Thermal correlation of the spin-½ Heisenberg antiferromagnet in a field on the honeycomb lattice at T = 6

The infinite honeycomb lattice has sites A and B in each cell (x,y). The bonds are A–B, A–B(−1,0), A–B(0,−1) and their translates, where a bare letter means cell 0. Each site has Pauli matrices σ = (X, Y, Z), and H is the sum of σᵢ·σⱼ over bonds and −Zᵢ over sites. Bound ⟨Z₁Z₂⟩, where spin 1 is on A and spin 2 is on B, in any equilibrium state at temperature T = 6 that has all of H's symmetries.

Bounds are rounded outwards (lower ones down, upper ones up), unless marked "about". Gaps come from the printed numbers.

In equilibrium no local operator a can lower the free energy, which gives the energy–entropy balance ⟨a†[H,a]⟩/T ≥ ⟨a†a⟩ ln(⟨a†a⟩/⟨aa†⟩). The right side is convex, and so at least its tangent (1 + t)⟨a†a⟩ − c⟨aa†⟩ whenever c ≥ eᵗ.

Number the nearby sites 3 = B(−1,0), 4 = B(0,−1), 5 = A(1,0), 6 = A(0,1). Then [H, X₁] = −2iZ₁Y₂ + 2iY₁Z₂ − 2iZ₁Y₃ + 2iY₁Z₃ − 2iZ₁Y₄ + 2iY₁Z₄ − 2iY₁ and [H, Z₁] = −2iY₁X₂ + 2iX₁Y₂ − 2iY₁X₃ + 2iX₁Y₃ − 2iY₁X₄ + 2iX₁Y₄, and so on. Symmetry, with complex conjugation, reduces the averages needed below to m₁ = ⟨Z₁Z₂⟩, m₂ = ⟨Z₁⟩, m₃ = ⟨X₁X₂⟩, m₄ = ⟨Z₁Z₂Z₃⟩, m₅ = ⟨Z₂Z₃⟩ and m₆ = ⟨X₂X₃⟩. Each inequality is scaled to whole numbers.

For a lower bound:
a = X₂ + iY₂ + Z₁X₂ + iZ₁Y₂ has ⟨a†a⟩ = 4 − 4m₁, ⟨aa†⟩ = 4 + 4m₁ + 8m₂ and ⟨a†[H,a]⟩ = −16m₁ + 16m₂ − 48m₃ − 16m₄ + 16m₅, and with t = 1, c = 11/4 gives 9 + 49m₁ + 74m₂ − 24m₃ − 8m₄ + 8m₅ ≥ 0.
a = X₂ − iY₂ − Z₁X₂ + iZ₁Y₂ has ⟨a†a⟩ = 4 − 4m₁, ⟨aa†⟩ = 4 + 4m₁ − 8m₂ and ⟨a†[H,a]⟩ = 16 − 32m₁ − 16m₂ − 48m₃ + 16m₄ + 16m₅, and with t = 3/2, c = 9/2 gives 8 + 17m₁ − 29m₂ − 6m₃ + 2m₄ + 2m₅ ≥ 0.
a = X₂ − X₁ − iY₁Z₂ + iZ₁Y₂ has ⟨a†a⟩ = 4 − 4m₁ − 8m₃, ⟨aa†⟩ = 4 + 4m₁ and ⟨a†[H,a]⟩ = 16 − 32m₁ − 64m₃ + 16m₅ + 32m₆, and with t = 3/2, c = 9/2 gives 8 + 17m₁ + 7m₃ + 2m₅ + 4m₆ ≥ 0.
The positive operator (1 − X₂X₃)(1 − Y₂Y₃) gives 1 − m₅ − 2m₆ ≥ 0.
Added with weights 2, 5, 11, 22, these make 168 + 370m₁ + 3m₂ − m₃ − 6m₄ + 26m₅ ≥ 0. As no m exceeds 1 in size, m₁ ≥ −102/185, about −0.551.

For an upper bound:
a = X₁X₂ + Y₁Y₂ has ⟨a†a⟩ = 2 − 2m₁, ⟨aa†⟩ = 2 − 2m₁ and ⟨a†[H,a]⟩ = −16m₁ − 16m₃ + 16m₅, and with t = 0, c = 1 gives −m₁ − m₃ + m₅ ≥ 0.
a = X₂ − X₁Z₂ + iY₁ − iZ₁Y₂ has ⟨a†a⟩ = 4 + 4m₁, ⟨aa†⟩ = 4 − 4m₁ and ⟨a†[H,a]⟩ = −8 − 24m₁ − 32m₃ − 16m₅, and with t = 0, c = 1 gives −1 − 9m₁ − 4m₃ − 2m₅ ≥ 0.
a = X₂ − iY₂ has ⟨a†a⟩ = 2 + 2m₂, ⟨aa†⟩ = 2 − 2m₂ and ⟨a†[H,a]⟩ = 4 − 12m₁ − 8m₂ − 12m₃, and with t = 1/4, c = 9/7 gives 31 − 84m₁ − 269m₂ − 84m₃ ≥ 0.
a = X₂ + X₁ − iY₁Z₂ − iZ₁Y₂ has ⟨a†a⟩ = 4 + 4m₁, ⟨aa†⟩ = 4 − 4m₁ + 8m₃ and ⟨a†[H,a]⟩ = −16m₁ + 16m₂ − 32m₃ − 16m₅, and with t = 1/2, c = 5/3 gives 1 − 23m₁ + 4m₂ + 12m₃ − 4m₅ ≥ 0.
Added with weights 385, 69, 1, 62, these make 24 − 2516m₁ − 21m₂ − m₃ − m₅ ≥ 0. As no m exceeds 1 in size, m₁ ≤ 47/2516, about 0.019.

Imposing this for every a on k connected sites, at 12 equally spaced t up to ±1.1, with stationarity and positive density matrices on k + 1 sites, is a semidefinite program. Gaps are relative to the size of the last interval's midpoint, −0.203.
k | shapes of k sites | unknown averages | m₁ ≥ | m₁ ≤ | gap | time
1 | 1 | 3 | −1.000 | 0.344 | 662% | 0.08 s
2 | 1 | 8 | −0.504 | −0.007 | 245% | 0.2 s
3 | 1 | 45 | −0.360 | −0.045 | 155% | 1 s

At k = 3, the range is [−1.000, 1.000] without the balance inequalities, [−0.830, −0.030] with only the negative t, [−0.361, −0.043] with only the positive t, and [−0.371, −0.042] with four t up to ±0.9. Leaving out stationarity gives [−0.361, −0.045]. At other temperatures, with the t spaced to suit, it is [−0.053, −0.032] at T = 24, [−0.134, −0.047] at T = 12, [−0.723, −0.011] at T = 3 and [−0.872, −0.007] at T = 3/2.